Bottom of the lowest band, from local energies, in a centred rectangular lattice with plane group c2mm

A particle in the infinite continuum has H = −∇² + V, where

V = −4 C₁ + 3 C₂
C₁ = cos x cos y
C₂ = cos 2x

The coordinates are the phases bᵢ·r of the conventional cell's reciprocal basis, so ∇² = ∂x² + 1.5∂y², with energies in units of ħ²b₁²/2m. Reciprocal vectors G = (h, j) have integer entries with h + j even, and |G|² = h² + 1.5j². Bound the least energy E₀, which is measured from V's mean.

Bounds are rounded outwards (lower ones down, upper ones up). Percentages come from the printed numbers.

Term by term V ≥ −(4×1 + 3×1) = −7, and subdividing the cell proves V ≥ v = −3.67. To improve on E₀ ≥ −3.67, write H = (∇ + ∇S)†·(∇ + ∇S) + ε, with S real and periodic. Here ε = V + ∇²S − |∇S|² is the local energy of exp(−S). The first term is nonnegative and annihilates exp(−S), so min ε ≤ E₀ ≤ max ε (Barta).

Build S from C₁ and C₂. Each symmetrized wave C below has −∇²C = tC, so its coefficient in ∇Cᵢ·∇Cⱼ is that in CᵢCⱼ times (tᵢ + tⱼ − t)/2.

wave | t | size at most
C₁ | 2.5 | 1
C₂ | 4 | 1
C₃ = cos 2y | 6 | 1
C₄ = cos 2x cos 2y | 10 | 1
C₅ = cos 3x cos y | 10.5 | 1
C₆ = cos 4x | 16 | 1

C₁² = 1/4 + (1/4) C₂ + (1/4) C₃ + (1/4) C₄, so |∇C₁|² = 5/8 + (1/8) C₂ − (1/8) C₃ − (5/8) C₄
C₁C₂ = (1/2) C₁ + (1/2) C₅, so ∇C₁·∇C₂ = C₁ − C₅
C₂² = 1/2 + (1/2) C₆, so |∇C₂|² = 2 − 2 C₆

For S = s₁C₁ + s₂C₂, ε has mean −0.625 s₁² − 2 s₂², and its terms include C₁ times −4 − 2.5 s₁ − 2 s₁s₂ and C₂ times 3 − 4 s₂ − 0.125 s₁².

The coefficients −1.6 and 0.75 would make ∇²S cancel V. Tuned for a term-by-term estimate, S = −C₁ + 0.5 C₂ gives
ε = −1.125 − 0.5 C₁ + 0.875 C₂ + 0.125 C₃ + 0.625 C₄ − C₅ + 0.5 C₆.
The waves add up to at most 3.625 in size, so E₀ ≥ −4.75, which is no better than v.

Tuned for the true minimum, S = −0.72 C₁ + 0.47 C₂ gives
ε = −0.7658 − 1.5232 C₁ + 1.0552 C₂ + 0.0648 C₃ + 0.324 C₄ − 0.6768 C₅ + 0.4418 C₆.
Subdivision proves −1.77 ≤ ε ≤ 3.4 everywhere.

Since min ε is concave in S, it can be maximized numerically, and then proved by subdivision. The listed waves join S in order of their terms' sizes in the last ε above. The shortfall is measured from the upper end of −1.36324 ≤ E₀ ≤ −1.36323, which Ritz's method and a Schur complement give in 508 fully symmetric functions (the ground state is positive, so it has that symmetry).

waves in S | rounded coefficients of C₁, C₂ | E₀ ≥ | relative shortfall | time
C₁ and C₂ | −0.72, 0.47 | −1.76 | 29% | 23 ms
+ C₅, C₆ | −0.81, 0.56 | −1.57 | 15% | 35 ms
+ C₃, C₄ | −0.84, 0.55 | −1.450 | 6.4% | 84 ms
+ 6 more from the previous row's ε | −0.90, 0.59 | −1.384 | 1.5% | 0.3 s
+ 12 more from the previous row's ε | −0.93, 0.61 | −1.3653 | 0.15% | 2.1 s

Second-order perturbation theory gives −4²×(1/4)/2.5 − 3²×(1/2)/4 ≈ −2.725, which is provably too low, by about 99.9% of |E₀|.

Scale V by λ, and compare the first row's bound and relative shortfall with those of the Schur complement on the 3 functions of least t, which lowers λV among the rest to a floor proved afresh for each λ. Barta's bounds use the unrounded coefficients.

λ | E₀ at most | floor of λV | rounded coefficients in S | Barta | Schur
0.25 | −0.13883 | −0.917 | −0.29, 0.17 | −0.213 (53%) | −0.13909 (0.19%)
1 | −1.36323 | −3.67 | −0.72, 0.47 | −1.76 (29%) | −1.435 (5.3%)
4 | −8.94 | −14.7 | −1.5, 1.1 | −10.22 (14%) | −12.85 (44%)
16 | −46.0 | −58.7 | −3.2, 2.3 | −49.1 (6.7%) | −70.9 (54%)

Barta's bound is the higher only at λ = 4 and 16.